Exact dimer ground states of the spin-2 Majumdar–Ghosh zigzag chain

Each cell n ∈ ℤ has spins aₙ and bₙ of length 2 (ħ = 1), in that order. With Tₙ = aₙ + bₙ,

H = D + λV, D = Σₙ 0.5 Tₙ², V = Σₙ [bₙ·Tₙ₊₁ + aₙ₊₁·Tₙ].

Singlets on these dimers have energy 0. Bracket the range −λ₋ ≤ λ ≤ λ₊ in which no state is lower.

Bounds are rounded outwards (lower ones down, upper ones up), but values after ≈ are rounded to the nearest. Percentages come from the printed bounds.

If C is a spin, or a sum of spins, outside a dimer of total spin T, and has length at most ℓ, then −r T²/2 ≤ C·T ≤ ℓ T²/2, with r = 1 for ℓ = ½ and ℓ + 1 otherwise, the triplet being the worst case. H ≥ 0 as long as each dimer's term in D pays for its terms in λV.

For λ > 0, the terms of V, grouped by dimer, obey (bₙ₋₁ + aₙ₊₁)·Tₙ ≥ −5 Tₙ²/2, so λ₊ ≥ 1/5. H is also the sum of the translates of

0.25 T₁² + 0.25 T₂² + λ[b₁·T₂ + a₂·T₁],

which on a₁…b₂ first turns negative at |λ| = 0.5000 for total spin 0, 0.2055 for 1, 0.2788 for 2 and 0.3701 for 3 (and no sooner for any other), so λ₊ ≥ 0.205.

Any state with ⟨λV⟩ < 0 wins once |λ| > ⟨D⟩/|⟨V⟩|. Trial states that gained little or nothing are left out. As a product state that repeats every cell, couple b₁ with a₂ to a singlet, so that ⟨b₁·a₂⟩ = −6. Per cell this has ⟨D⟩ = 6 and ⟨V⟩ = −12, so λ₊ ≤ 1/2. The best state of a finite run, with singlets elsewhere, gives λ₊ ≤ 0.4111 on a₁…b₂ (total spin 1) and 0.3106 on a₁…b₃ (1). Matrix-product states of bond dimension χ give λ₊ ≤ 0.9499/3.4520 ≤ 0.2752 (χ = 4), 0.6784/2.8090 ≤ 0.2416 (χ = 8), 0.6100/2.5993 ≤ 0.2347 (χ = 16) and 0.6191/2.6508 ≤ 0.2336 (χ = 32). Sharing each term among its copies in a cluster, equally or optimally, gives these lower bounds on λ₊:

best cluster tried of each length | equal shares | optimized | short of 0.2336 by | time
a₁…b₂ | 0.205 | 0.205 | 12% | 0.03 s
a₁…a₃ | 0.183 | 0.210 | 10% | 0.1 s
a₁…b₃ | 0.207 | 0.2238 | 4.2% | 7 s

So 0.2238 ≤ λ₊ ≤ 0.2336. The lower bound comes from the row a₁…b₃, and the upper from the state with χ = 32, by separate certificates that are not printed.

For λ < 0, the terms of −V, grouped by dimer, obey −(bₙ₋₁ + aₙ₊₁)·Tₙ ≥ −4 Tₙ²/2, so λ₋ ≥ 1/4. H is also the sum of the translates of

0.25 T₁² + 0.25 T₂² + λ[b₁·T₂ + a₂·T₁],

which on a₁…b₂ first turns negative at |λ| = 0.2711 for total spin 1, 0.3281 for 2, 0.3834 for 3 and 0.4365 for 4 (and no sooner for any other), so λ₋ ≥ 0.271.

As a product state that repeats every cell, point a₁, b₁ up. Per cell this has ⟨D⟩ = 10 and ⟨V⟩ = 16, so λ₋ ≤ 5/8 ≈ 0.6250. Finite runs give λ₋ ≤ 0.5423 on a₁…b₂ (total spin 1) and 0.3911 on a₁…b₃ (1). Matrix-product states give λ₋ ≤ 1.3549/3.5299 ≤ 0.3839 (χ = 4), 1.1396/3.2264 ≤ 0.3533 (χ = 8), 0.4070/1.3372 ≤ 0.3044 (χ = 16) and 0.4839/1.6127 ≤ 0.3001 (χ = 32). Clusters give these lower bounds on λ₋:

best cluster tried of each length | equal shares | optimized | short of 0.3001 by | time
a₁…b₂ | 0.271 | 0.271 | 9.7% | 0.05 s
a₁…a₃ | 0.236 | 0.274 | 8.7% | 0.2 s
a₁…b₃ | 0.260 | 0.280 | 6.7% | 5 s

So 0.28 ≤ λ₋ ≤ 0.3001. The lower bound comes from the row a₁…b₃, and the upper from the state with χ = 32, by separate certificates that are not printed.